Charge transfer with three strictly correlated electrons on 7 sites of a triangular lattice

A finite lattice model has three electrons, at most one per site. Along two unit vectors at 60°, the sites are A (0,0), B (0,1), C (5,0), D (3,1), E (4,1), F (3,2), G (4,2):

  A         C
   B     D E
          F G

The Coulomb pair energy 36/r is rounded to w = 36, 21, 18, 12, 10, 9, 8, 8, 7, 7 at squared distances r² = 1, 3, 4, 9, 13, 16, 19, 21, 25, 28. For 0 ≤ x ≤ 0.9 the mean occupations are ρ = A x, B x, C 0.3, D 0.4, E 1 − x, F 0.9 − x, G 0.4. A plan is a mixture of configurations (lists of occupied sites) with these means, and V(x) is the least mean repulsion of any plan.

The pair energies are
   B C  D  E  F  G
A 36 7 10  8  8  7
B    8 12  9 10  8
C      21 36 18 21
D         36 36 21
E            36 36
F               36

Lower bounds. For a potential u on the sites, let c be the least of repulsion minus summed u over the 35 configurations. Averaging over a plan gives V(x) ≥ c + Σ u_i ρ_i(x), a line of slope u_A + u_B − u_E − u_F. Each u below is optimal at the stated x, and a configuration that attains c is in brackets.
1. At x = 0, u = (0, 3, 38, 56, 71, 71, 56) has c = 52 − 142 = −90 (AEF) and Σuρ = 191.1 − 139x, so V ≥ 101.1 − 139x.
2. At x = 0.9, u = (17, 20, 0, 7, 2, 2, 0) has c = 51 − 37 = 14 (ABC) and Σuρ = 6.6 + 33x, so V ≥ 20.6 + 33x.
3. Lines 1 and 2 cross at x ≈ 0.47, where u = (0, 3, 25, 32, 44, 30, 28) has c = 33 − 55 = −22 (ACF) and Σuρ = 102.5 − 71x, so V ≥ 80.5 − 71x.
4. Lines 1 and 3 cross at x ≈ 0.30, where u = (0, 3, 25, 43, 55, 41, 39) has c = 54 − 98 = −44 (ADE) and Σuρ = 132.2 − 93x, so V ≥ 88.2 − 93x.
5. Lines 2 and 3 cross at x ≈ 0.58, where u = (3, 6, 0, 7, 19, 5, 3) has c = 53 − 28 = 25 (ABE) and Σuρ = 27.5 − 15x, so V ≥ 52.5 − 15x.
6. Lines 1 and 4 cross at x ≈ 0.28, where u = (0, 3, 38, 53, 68, 65, 53) has c = 52 − 133 = −81 (AEF) and Σuρ = 180.3 − 130x, so V ≥ 99.3 − 130x.
7. Lines 2 and 5 cross at x ≈ 0.66, where u = (1, 4, 1, 5, 17, 0, 1) has c = 53 − 22 = 31 (ABE) and Σuρ = 19.7 − 12x, so V ≥ 50.7 − 12x.
8. Lines 2 and 7 cross at x ≈ 0.67, where u = (15, 18, 1, 5, 3, 0, 1) has c = 51 − 34 = 17 (ABC) and Σuρ = 5.7 + 30x, so V ≥ 22.7 + 30x.

Upper bounds. At both ends, and wherever the highest line changes, a plan attains it:
x = 0: 0.3 CEF + 0.3 DEF + 0.3 EFG + 0.1 DEG costs 0.3·90 + 0.3·108 + 0.3·108 + 0.1·93 = 101.1.
Lines 1 and 6, x = 1.8/9 = 0.2: 0.3 DEG + 0.2 AEF + 0.2 BEF + 0.1 CDF + 0.1 CEF + 0.1 CFG costs 0.3·93 + 0.2·52 + 0.2·55 + 0.1·75 + 0.1·90 + 0.1·75 = 73.3.
Lines 6 and 4, x = 11.1/37 = 0.3: 0.3 AEF + 0.3 BEF + 0.3 CDG + 0.1 DEG costs 0.3·52 + 0.3·55 + 0.3·63 + 0.1·93 = 60.3.
Lines 4 and 3, x = 7.7/22 = 0.35: 0.3 AEF + 0.3 CDG + 0.25 BEF + 0.05 ADE + 0.05 BDG + 0.05 BEG costs 0.3·52 + 0.3·63 + 0.25·55 + 0.05·54 + 0.05·41 + 0.05·53 = 55.65.
Lines 3 and 5, x = 28/56 = 0.5: 0.3 BCF + 0.2 ADE + 0.2 ADG + 0.2 BEG + 0.1 AEF costs 0.3·36 + 0.2·54 + 0.2·38 + 0.2·53 + 0.1·52 = 45.
Lines 5 and 7, x = 1.8/3 = 0.6: 0.3 ADG + 0.3 BCF + 0.2 ABE + 0.1 ADE + 0.1 BEG costs 0.3·38 + 0.3·36 + 0.2·53 + 0.1·54 + 0.1·53 = 43.5.
Lines 7 and 8, x = 28/42 = 2/3: 1/3 ABE + 0.3 ADG + 7/30 BCF + 1/15 BDG + 1/30 ACD + 1/30 BCG costs (1/3)·53 + 0.3·38 + (7/30)·36 + (1/15)·41 + (1/30)·38 + (1/30)·37 = 42.7.
Lines 8 and 2, x = 2.1/3 = 0.7: 0.3 ABE + 0.3 ADG + 0.2 BCF + 0.1 ABC + 0.1 BDG costs 0.3·53 + 0.3·38 + 0.2·36 + 0.1·51 + 0.1·41 = 43.7.
x = 0.9: 0.3 ABC + 0.2 ABD + 0.2 ABG + 0.1 ABE + 0.1 ADG + 0.1 BDG costs 0.3·51 + 0.2·58 + 0.2·51 + 0.1·53 + 0.1·38 + 0.1·41 = 50.3.
Mixing neighbouring plans attains it in between, so V is exact throughout. Its greatest sag below its end-to-end chord is 27.88, and relative to that the largest gap was 40% with 2 lines, 15% with 3 or 4, 2.6% with 5, 0.69% with 6 and 0.33% with 7.

At a kink two potentials are optimal, so their difference stops a combination of counts n from fluctuating:
x | slope | in every optimal plan
0.2 | −139 → −130 | n(ABC) − n(F) = 0
0.3 | −130 → −93 | 13n(AB) + 3n(D) − n(G) − 11n(F) = 2, and also n(CE) = 1
0.35 | −93 → −71 | n(ABC) = 1
0.5 | −71 → −15 | n(AB) = 1
0.6 | −15 → −12 | n(C) − n(F) = 0
2/3 | −12 → 30 | n(AB) − n(E) = 1
0.7 | 30 → 33 | n(CEG) = 1
For any bias b between −71 and −15, V(x) − bx is least at x = 0.5.